A Peierls distortion of the attractive Hubbard model on the diamond chain at n = 1/3

Spin-½ electrons move on an infinite one-dimensional lattice with sites A, B, C, D, E and F in each cell. Each cell's bonds, with the far end's cell offset in brackets, are A–B, A–C, B–D, C–D, D–E, D–F, E–A(1), F–A(1). Coordination numbers are 4 for A and D, and 2 for B, C, E and F.

  H = −Σ_bonds t T_ij + Σ_sites U d_i,

with T_ij = Σ_σ (c†_iσ c_jσ + h.c.), n_i = n_i↑ + n_i↓ and d_i = n_i↑ n_i↓. Here t = 1 and U = −3. There are n = 1/3 electrons per site, or 2 per cell, and e is the ground-state energy per site. A static distortion multiplies t by 1 + u on A–B, A–C, B–D and C–D, and by 1 − u on D–E, D–F, E–A(1) and F–A(1), at an elastic cost Ku² per site, with |u| ≤ 1. For which K does the minimum of Φ = e(u) + Ku² provably lie at u ≠ 0, and where?

Bounds on e, Φ and |u| are rounded outwards (lower ones down, upper ones up), and the limits on K down; a tiny safety margin can shift even round values. Gaps come from the printed numbers.

Lower bounds come from Anderson's argument. In a symmetry-averaged state equivalent terms have equal means, so one cell of H − μ Σ n_i has the same mean as any cluster operator h with the same total coefficient for each type of term. That mean is at least the lowest level of h over all particle numbers. The equivalent sites are A ~ D and B ~ C ~ E ~ F. At u ≠ 0 only the symmetries that keep the distortion count, so some types split. The coefficients are optimized on the sites A0 B0 D0 E0, and then on A0 B0 C0 D0 E0 F0 A1 B1, there with T_ij and S_i·S_j allowed on further pairs (S_i the spin at i), in 7 s a point. Sites are named by position, so B1 is site B of cell 1. Upper bounds are from matrix-product states of bond dimension up to 56. The gap between the two is given relative to the energy 0.4966 that the undistorted trial state gains over uncorrelated sites, filled at random so as to minimize just the on-site terms. At u = 0 these have energy −0.5000.

At u = 0, with sites numbered from 1 as listed, the coefficients on four sites, at μ = −3.35, round to
  h = −1.87 T_12 − 4 T_23 − 2.13 T_34 + 0.66 d_1 − 6.66 d_3 − 9.7 d_2 − 2.3 d_4 + 0.53 n_1 + 6.17 n_3 + 10.28 n_2 + 3.12 n_4.
With 0, 1, 2, … electrons the lowest levels are about 0.000, 0.019, −0.006, 0.65, 1.55, 5.22, 7.38, 17.14, 22.20. The proved minimum gives e ≥ [−0.0065 − 3.35 × 2]/6 ≥ −1.1178. A separate certificate, not shown, has less rounded coefficients, and its own minimum over all particle numbers gives −1.1176.

At u = 0.5, the coefficients on four sites, at μ = −3.75, round to
  h = −1.44 T_12 − 4.56 T_23 − 2 T_34 + d_1 − 7 d_3 − 6 d_2 − 6 d_4 + 0.48 n_1 + 7.02 n_3 + 7.5 n_2 + 7.5 n_4.
The levels are about 0.000, −0.002, −0.003, 1.01, 2.51, 9.15, 11.72, 20.98, 27.00. The proved minimum gives e ≥ [−0.0027 − 3.75 × 2]/6 ≥ −1.2505. A separate certificate with less rounded coefficients gives −1.2504.

The table's other lower bounds, including all those on 8 sites, come from separate certificates that are not shown. Unless stated otherwise, what follows uses the better lower bound in each row.
u | lower bound, 4 sites | lower bound, 8 sites | upper bound | gap
0 | −1.1176 | −1.0282 | −0.9966 | 6.4%
0.1 | −1.1285 | −1.0376 | – | –
0.2 | −1.1441 | −1.0630 | −1.0504 | 2.5%
0.3 | −1.1712 | −1.0998 | −1.0926 | 1.4%
0.4 | −1.2074 | −1.1443 | −1.1403 | 0.81%
0.5 | −1.2504 | −1.1943 | −1.1922 | 0.42%
0.6 | −1.2991 | −1.2485 | −1.2474 | 0.22%
0.8 | −1.4094 | −1.3660 | −1.3656 | 0.081%
1 | −1.5334 | −1.4920 | – | –

The lattice distorts if some trial state has Φ below the lower bound at u = 0:
  u = 0.2: (−1.0282 + 1.0504)/0.2² proves it for K < 0.555
  u = 0.3: (−1.0282 + 1.0926)/0.3² proves it for K < 0.715
  u = 0.4: (−1.0282 + 1.1403)/0.4² proves it for K < 0.700
  u = 0.5: (−1.0282 + 1.1922)/0.5² proves it for K < 0.656
  u = 0.6: (−1.0282 + 1.2474)/0.6² proves it for K < 0.608
  u = 0.8: (−1.0282 + 1.3656)/0.8² proves it for K < 0.527
So u ≠ 0 for every K < 0.715. The bound from four sites would reach K < 0.387. If the trial energy at u = 0 were exact, the limit would be 1.345.

A symmetry reverses u, and e is concave in u since H is linear in it. So between grid points e lies above the chords of the lower bounds. At K = 0.57 the best trial state has Φ ≤ −1.1922 + 0.57 × 0.5² ≤ −1.0497.
range of u | slope of the chord | Φ is at least | verdict
0 to 0.1 | −0.094 | −1.0321 | excluded
0.1 to 0.2 | −0.254 | −1.0402 | excluded
0.2 to 0.3 | −0.368 | −1.0485 | excluded
0.3 to 0.4 | −0.445 | −1.0532 | possible
0.4 to 0.5 | −0.5 | −1.0540 | possible
0.5 to 0.6 | −0.542 | −1.0518 | possible
0.6 to 0.8 | −0.5875 | −1.0433 | excluded
0.8 to 1 | −0.63 | −1.0012 | excluded
Solving for the crossings, and rounding outwards, leaves 0.31 ≤ |u| ≤ 0.55.

At K = 0.39, u = 0.8 gives Φ ≤ −1.1160, which leaves 0.69 ≤ |u| ≤ 0.85. At K = 1, u = 0.2 gives Φ ≤ −1.0104, which leaves |u| ≤ 0.3. At K = 4, u = 0 gives Φ ≤ −0.9966, which leaves |u| ≤ 0.11.